Heisenberg triangular-lattice fragment of five spins with a mode that stretches one bond and shortens another

With Pauli matrices X, Y, Z, and no cut-off on the quanta, whose energy is the unit,
H = h + a†a + gV(a + a†), g = 0.4,
h = X₁X₂ + Y₁Y₂ + Z₁Z₂ + X₂X₃ + Y₂Y₃ + Z₂Z₃ + X₂X₄ + Y₂Y₄ + Z₂Z₄ + X₂X₅ + Y₂Y₅ + Z₂Z₅ + X₃X₄ + Y₃Y₄ + Z₃Z₄ + X₄X₅ + Y₄Y₅ + Z₄Z₅,
V = X₂X₄ + Y₂Y₄ + Z₂Z₄ − X₄X₅ − Y₄Y₅ − Z₄Z₅.
Enclose the lowest energy E.

Bounds, which may include a small safety margin, are rounded outwards (lower ones down, upper ones up). Gaps come from the printed numbers.

h has the lowest level −8.000. With |A|² = A†A, dropping |a + gV|² leaves h − 0.16V² ≥ −9.840, where
V² = 6 − 2(X₂X₄ + Y₂Y₄ + Z₂Z₄ + X₂X₅ + Y₂Y₅ + Z₂Z₅ + X₄X₅ + Y₄Y₅ + Z₄Z₅).
The bound ignores the commutators
C = [h, V] = −2i(X₁Y₂Z₄ − X₁Z₂Y₄ − Y₁X₂Z₄ + Y₁Z₂X₄ + Z₁X₂Y₄ − Z₁Y₂X₄ − X₃Y₄Z₅ + X₃Z₄Y₅ + Y₃X₄Z₅ − Y₃Z₄X₅ − Z₃X₄Y₅ + Z₃Y₄X₅),
D = [V, C] = −8(X₁X₂ + Y₁Y₂ + Z₁Z₂ − X₁X₄ − Y₁Y₄ − Z₁Z₄ + X₃X₄ + Y₃Y₄ + Z₃Z₄ − X₃X₅ − Y₃Y₅ − Z₃Z₅) − 4(X₁Y₂X₄Y₅ − X₁Y₂Y₄X₅ + X₁Z₂X₄Z₅ − X₁Z₂Z₄X₅ − Y₁X₂X₄Y₅ + Y₁X₂Y₄X₅ + Y₁Z₂Y₄Z₅ − Y₁Z₂Z₄Y₅ − Z₁X₂X₄Z₅ + Z₁X₂Z₄X₅ − Z₁Y₂Y₄Z₅ + Z₁Y₂Z₄Y₅ + X₂X₃Y₄Y₅ + X₂X₃Z₄Z₅ − X₂Y₃Y₄X₅ − X₂Z₃Z₄X₅ − Y₂X₃X₄Y₅ + Y₂Y₃X₄X₅ + Y₂Y₃Z₄Z₅ − Y₂Z₃Z₄Y₅ − Z₂X₃X₄Z₅ − Z₂Y₃Y₄Z₅ + Z₂Z₃X₄X₅ + Z₂Z₃Y₄Y₅),
C†C = 48 − 8(X₁X₂ + Y₁Y₂ + Z₁Z₂ + X₁X₄ + Y₁Y₄ + Z₁Z₄ + X₂X₄ + Y₂Y₄ + Z₂Z₄ + X₃X₄ + Y₃Y₄ + Z₃Z₄ + X₃X₅ + Y₃Y₅ + Z₃Z₅ + X₄X₅ + Y₄Y₅ + Z₄Z₅) + 8(X₁Y₂X₃Y₅ − X₁Y₂Y₃X₅ + X₁Z₂X₃Z₅ − X₁Z₂Z₃X₅ − Y₁X₂X₃Y₅ + Y₁X₂Y₃X₅ + Y₁Z₂Y₃Z₅ − Y₁Z₂Z₃Y₅ − Z₁X₂X₃Z₅ + Z₁X₂Z₃X₅ − Z₁Y₂Y₃Z₅ + Z₁Y₂Z₃Y₅).

Eigenstates have ⟨[H, Va]⟩ = ⟨(C − V)a − gV²⟩ = 0. Adding cg times this and its adjoint turns the square into |a + g(1 − c)V − gcC|², and leaves h − g²[(1 + c²)V² − c(1 − c)D + c²C†C]. Its lowest level, a lower bound on E for any c, is at least −9.701 at c = 0.03, −9.642 at 0.05, −9.610 at 0.1, −9.734 at 0.15 and −10.001 at 0.2 (near the best of eleven values tried, 20 ms in all). For c = 0.1 the operator is
h − 0.1616V² + 0.0144D − 0.0016C†C.

The adiabatic bound works with the coordinate q = (a + a†)/2 instead. The zero-point energy of an oscillator of frequency κ gives a†a ≥ (1 − κ²)q² − (1 − κ)/2, and what is left can be minimized at each q. The lowest level of h + 0.8qV is concave in q, so it lies above its chords, and its slope is at most 2.8 in size. At q = −1.6, −1.4, …, 1.6 it is at least −12.049, −11.514, −10.983, −10.457, −9.937, −9.425, −8.927, −8.448, −8.001, −7.604, −7.297, −7.135, −7.166, −7.377, −7.711, −8.117, −8.567. With κ = 0.15 the worst piece is −7.797 + 2.655q + 0.9775q² − 0.425, at q ≈ −1.358, so E ≥ −10.025. A finer and wider grid gives −10.025 at κ = 0.15, and a coherent state at q = −1.35 gives E ≤ −9.558.

Ritz gives −8.781 with 1 quantum, −9.177 with 2, −9.493 with 4 and −9.57104 with 8. From below, E ≥ x if every 32×32 pivot Fₙ = h + n − x − (n + 1)g²VFₙ₊₁⁻¹V is positive, where a completed square shows Fₙ ≥ n/2 for large n. With that and Ritz at 26 quanta, E is in [−9.5716729, −9.5716728] (80 ms). Relative to the shift from h's level (≈ 1.57) the gaps are 17% (square), 2.4% (commutator) and 29% (adiabatic).

uncertified means | h | V² | D | C†C
lowest level at c = 0 | −7.98 | 11.62 | 35.13 | 81.58
at c = 0.1 | −7.81 | 11.77 | 16.18 | 82.78
Ritz state, with ⟨a†a⟩ ≈ 1.7 | −7.80 | 11.79 | 16.50 | 82.46

As g varies, with the lower bounds on the left:
g | square | commutator (c) | adiabatic (κ) | E | coherent state
0.1 | −8.114 | −8.089 (0.15) | −8.300 (0.7) | [−8.081, −8.080] | −8.073
0.2 | −8.456 | −8.368 (0.15) | −8.693 (0.45) | [−8.342, −8.341] | −8.324
0.3 | −9.030 | −8.860 (0.1) | −9.246 (0.25) | [−8.828, −8.827] | −8.808
0.4 | −9.840 | −9.610 (0.1) | −10.025 (0.15) | [−9.572, −9.571] | −9.558
0.6 | −12.182 | −11.877 (0.05) | −12.336 (0.05) | [−11.856, −11.855] | −11.848
0.8 | −15.496 | −15.174 (0.03) | −15.651 (0.05) | [−15.159, −15.158] | −15.154